Certifying the spin gap of calicene in the Pariser–Parr–Pople model

The molecule is C₈H₆, with the SMILES C1=CC(=C2C=C2)C=C1. Its eight carbons, numbered in that order, have one π orbital each, and the nine bonds are 1–2–3–4–5–6, 7–8, 1–8, 3–7 and 4–6. The Hamiltonian is H = −Σ tᵢⱼhᵢⱼ + U Σ nᵢ↑nᵢ↓ + Σ Vᵢⱼ(nᵢ − 1)(nⱼ − 1), where hᵢⱼ = Σσ (c†ᵢσ cⱼσ + h.c.) hops along a bond. The hopping tᵢⱼ is 2.6 eV on 1–2, 3–4, 5–6 and 7–8, and 2.2 eV on the other bonds, with U = 8 eV. The geometry is idealized as flat, with bonds of 1.4 Å, regular rings and radial bonds from the rings; 2–3–4–5 is trans. The last sum has each pair of atoms once. At r Å apart, Vᵢⱼ is the screened form U/(2√(1 + 0.6117r²)) rounded to 0.01 eV, which at the shortest distances gives 2.70 eV at 1.40 Å, 1.97 eV at 2.265 Å and 1.82 eV at 2.495 Å.

For eight π electrons in this finite lattice model, E(S) is the lowest energy with total spin S. Which spin lies lowest, and by how much?

Bounds are rounded outwards (lower ones down, upper ones up). Gaps and percentages come from the rounded numbers.

The Hückel levels are −5.585, −4.295, −1.723, −1.509, 1.926, 2.600, 3.923 and 4.663 eV, so eight free electrons close a shell below a gap of 3.435 eV. Atom by atom, the frontier orbitals are (0.44, −0.12, −0.61, −0.15, 0.31, 0.31, −0.12, 0.44) at −1.509 eV and (0.25, −0.39, 0.05, 0.62, −0.30, −0.30, −0.39, 0.25) at 1.926 eV. The odd ring on atoms 4, 5 and 6 puts the graph outside Lieb's theorem. The table has the first four of the five possible spins.

S | multiplets | free electrons | E(S) ≤ (numerical eigenvector)
0 | 1,764 | −26.22 | −16.411
1 | 2,352 | −22.79 | −14.302
2 | 720 | −18.47 | −11.123
3 | 63 | −10.25 | −6.341

The trial states suggest Δ = E(1) − E(0) ≈ 2.109 eV, but a positive lower bound on Δ needs a lower bound on E(1) above −16.411 eV. We minimize ⟨H⟩ over moments for which ⟨A†B⟩ is a positive semidefinite matrix, and verify the dual solution in interval arithmetic. The sector enters as ⟨A†Z⟩ = 0 for Z = Σnᵢ − 8 and the total Sᶻ − S and S⁺, which annihilate a multiplet's top state. Moments are averaged over the symmetry (1↔8, 2↔7, 5↔6). Rung 0 draws A and B from 1, cᵢσ, nᵢ, nᵢ↑nᵢ↓, cᵢ↑cᵢ↓ and the spins Sᵢ, and each later rung adds a family, all together with adjoints, spin-rotated images and i ↔ j.

rung | added | moments | seconds | E(0) ≥ | E(1) ≥ | Δ ≥ | Δ ≤
0 | – | 119 and 214 | 0.2 | −24.620 | −22.405 | −5.994 | 10.318
1 | nᵢ↓cᵢ↑ on the 8 atoms | 164 and 304 | 0.2 | −18.115 | −16.323 | 0.088 | 3.813
2 | c†c and cc on all 28 pairs (the D, Q and G conditions) | 731 and 1804 | 23 | −16.658 | −14.565 | 1.846 | 2.356
3 | Sᶻᵢcⱼ↑ + S⁻ᵢcⱼ↓ on the 9 bonds | 850 and 2045 | 23 | −16.595 | −14.537 | 1.874 | 2.293
4 | nᵢcⱼ↑ on the 9 bonds | 1073 and 2501 | 32 | −16.552 | −14.512 | 1.899 | 2.250
5 | c†ⱼ↓cᵢ↑cᵢ↓ on the 9 bonds | 1393 and 3141 | 42 | −16.498 | −14.472 | 1.939 | 2.196

Rung 1 is the first to prove Δ > 0, and the last bracket is 12% as wide as the expected gap. For the other spins, rung 1 without the condition on S⁺ gives E(S) ≥ −12.733 eV for all S ≥ 2. So the ground state is a singlet, and these bounds put every other spin at least 1.939 eV higher. Here the sectors are small enough for verified Cholesky factorizations of H − E. With the numerical eigenvectors they give −16.4116 ≤ E(0) ≤ −16.4115 eV and −14.3021 ≤ E(1) ≤ −14.3020 eV, so 2.1094 ≤ Δ ≤ 2.1096 eV. The differences of each rung's two lower bounds, 1.792, 2.093, 2.058, 2.040 and 2.026 eV from rung 1 on, are only estimates. At rung 3, a rotation-invariant mixture with only ⟨S²⟩ ≥ 2 has 850 moments and gives E(1) ≥ −15.687 eV, a loss of 1.150 eV. Keeping Sᶻ = 1 but dropping the condition on S⁺ gives −14.539 eV, a loss of 0.002 eV.

Some uncertified moments at rung 5, beside the symmetry-averaged trial states', are:

moment | S = 0, optimum | S = 0, trial | S = 1, optimum | S = 1, trial
⟨Sᶻ₁⟩ | 0.000 | 0.000 | 0.099 | 0.085
⟨Sᶻ₂⟩ | 0.000 | 0.000 | 0.221 | 0.311
⟨Sᶻ₃⟩ | 0.000 | 0.000 | −0.005 | −0.093
⟨Sᶻ₄⟩ | 0.000 | 0.000 | 0.209 | 0.248
⟨Sᶻ₅⟩ | 0.000 | 0.000 | 0.078 | 0.026
⟨h₁₂⟩ | 1.537 | 1.563 | 0.932 | 0.750
⟨h₁₈⟩ | 0.814 | 0.790 | 1.175 | 1.404
⟨h₂₃⟩ | 0.753 | 0.734 | 0.875 | 0.892
⟨h₃₄⟩ | 1.415 | 1.440 | 1.098 | 1.207
⟨h₄₅⟩ | 0.692 | 0.683 | 0.605 | 0.526
⟨h₅₆⟩ | 1.605 | 1.626 | 1.431 | 1.668
electrons per orbital at −1.723 | 1.890 | 1.900 | 1.245 | 1.033
electrons per orbital at −1.509 | 1.790 | 1.794 | 1.646 | 1.864
electrons per orbital at 1.926 | 0.216 | 0.217 | 0.841 | 0.974
electrons per orbital at 2.600 | 0.084 | 0.075 | 0.229 | 0.091